A sum of squares for two coupled anharmonic coordinates

(a) A particle in two dimensions has H = −∇² + V with V = 2x⁴ + 2y⁴ − xy²/2 + xy/2 (ħ²/2m = 1). E₀ is its lowest energy. Enclose E₀ between a sum of squares and a Gaussian.
(b) As in (a), with V = 4x⁴ + 2y⁴ − xy²/2 + xy/2.
(c) As in (a), with V = 9x⁴ + 2y⁴ − xy²/2 + xy/2.

Bounds are rounded outwards (lower ones down, upper ones up). Gaps and percentages come from the rounded numbers as printed.

(a) For any real vector field W, H = ΣAᵢ†Aᵢ + U with Aᵢ = ∂ᵢ + Wᵢ and U = V + div W − |W|². So E₀ ≥ min U.

W = (x, y) has div W = 2 and |W|² = x² + y², so
  U = 2x⁴ + 2y⁴ − xy²/2 − x² + xy/2 − y² + 2
    = 2(x² − y²/8 − 3/8)² + (63/32)(y² − 8x/63 − 19/63)² + (1/2)(xy + 1/2)² + (59/126)(x − 19/118)² + 331/236
and E₀ ≥ 331/236 > 1.40.

Upper bound. Let ψ² be Gaussian with covariance C = [[α, κ], [κ, β]] and mean (x₀, y₀), so that its kinetic energy is tr C⁻¹/4. Here ⟨V⟩ = 2x₀⁴ + 12x₀²α + 6α² + 2y₀⁴ + 12y₀²β + 6β² − x₀y₀²/2 − x₀β/2 − y₀κ + x₀y₀/2 + κ/2. With α = 1/4, β = 1/4, κ = 0, x₀ = 0 and y₀ = 0, E₀ ≤ (1 + 1) + (3/8 + 3/8) = 11/4 = 2.75.

So 1.40 ≤ E₀ ≤ 2.75, a gap of 50% of the zero-point energy (2.69). Numerically (uncertified) E₀ ≈ 2.666. On the same scale the lower bound misses it by 47%, and the upper by 3.1%.

(b) W = (4x/3, 4y/3) has div W = 8/3 and |W|² = 16x²/9 + 16y²/9, so
  U = 4x⁴ + 2y⁴ − xy²/2 − 16x²/9 + xy/2 − 16y²/9 + 8/3
    = 4(x² − y²/16 − 41/144)² + (127/64)(y² − 16x/127 − 553/1143)² + (1/2)(xy + 1/2)² + (119/254)(x − 79/306)² + 3161/1836
and E₀ ≥ 3161/1836 > 1.72.

Upper bound. Here ⟨V⟩ = 4x₀⁴ + 24x₀²α + 12α² + 2y₀⁴ + 12y₀²β + 6β² − x₀y₀²/2 − x₀β/2 − y₀κ + x₀y₀/2 + κ/2. With α = 1/4, β = 1/4, κ = 0, x₀ = 0 and y₀ = 0, E₀ ≤ (1 + 1) + (3/4 + 3/8) = 25/8 < 3.13.

So 1.72 ≤ E₀ ≤ 3.13, a gap of 47% of the zero-point energy (3.03). Numerically (uncertified) E₀ ≈ 3.015. On the same scale the lower bound misses it by 43%, and the upper by 3.8%.

(c) W = (3x/2, 3y/2) has div W = 3 and |W|² = 9x²/4 + 9y²/4, so
  U = 9x⁴ + 2y⁴ − xy²/2 − 9x²/4 + xy/2 − 9y²/4 + 3
    = 9(x² − y²/18 − 13/72)² + (71/36)(y² − 9x/71 − 175/284)² + (xy + 1/4)² + (275/284)(x − 7/44)² + 1317/704
and E₀ ≥ 1317/704 > 1.87.

W = (2x, y) has div W = 3 and |W|² = 4x² + y², so
  U = 9x⁴ + 2y⁴ − xy²/2 − 4x² + xy/2 − y² + 3
    = 9(x² − y²/18 − 1/4)² + (71/36)(y² − 9x/71 − 45/142)² + (xy + 1/4)² + (133/284)(x − 45/266)² + 1151/532
and E₀ ≥ 1151/532 > 2.16.

Upper bound. Here ⟨V⟩ = 9x₀⁴ + 54x₀²α + 27α² + 2y₀⁴ + 12y₀²β + 6β² − x₀y₀²/2 − x₀β/2 − y₀κ + x₀y₀/2 + κ/2. With α = 1/6, β = 1/3, κ = 0, x₀ = 0 and y₀ = 0, E₀ ≤ (3/2 + 3/4) + (3/4 + 2/3) = 11/3 < 3.67.

So 2.16 ≤ E₀ ≤ 3.67, a gap of 43% of the zero-point energy (3.55). Numerically (uncertified) E₀ ≈ 3.539. On the same scale the lower bounds 1.87 and 2.16 miss it by 47% and 39%, and the upper by 3.7%.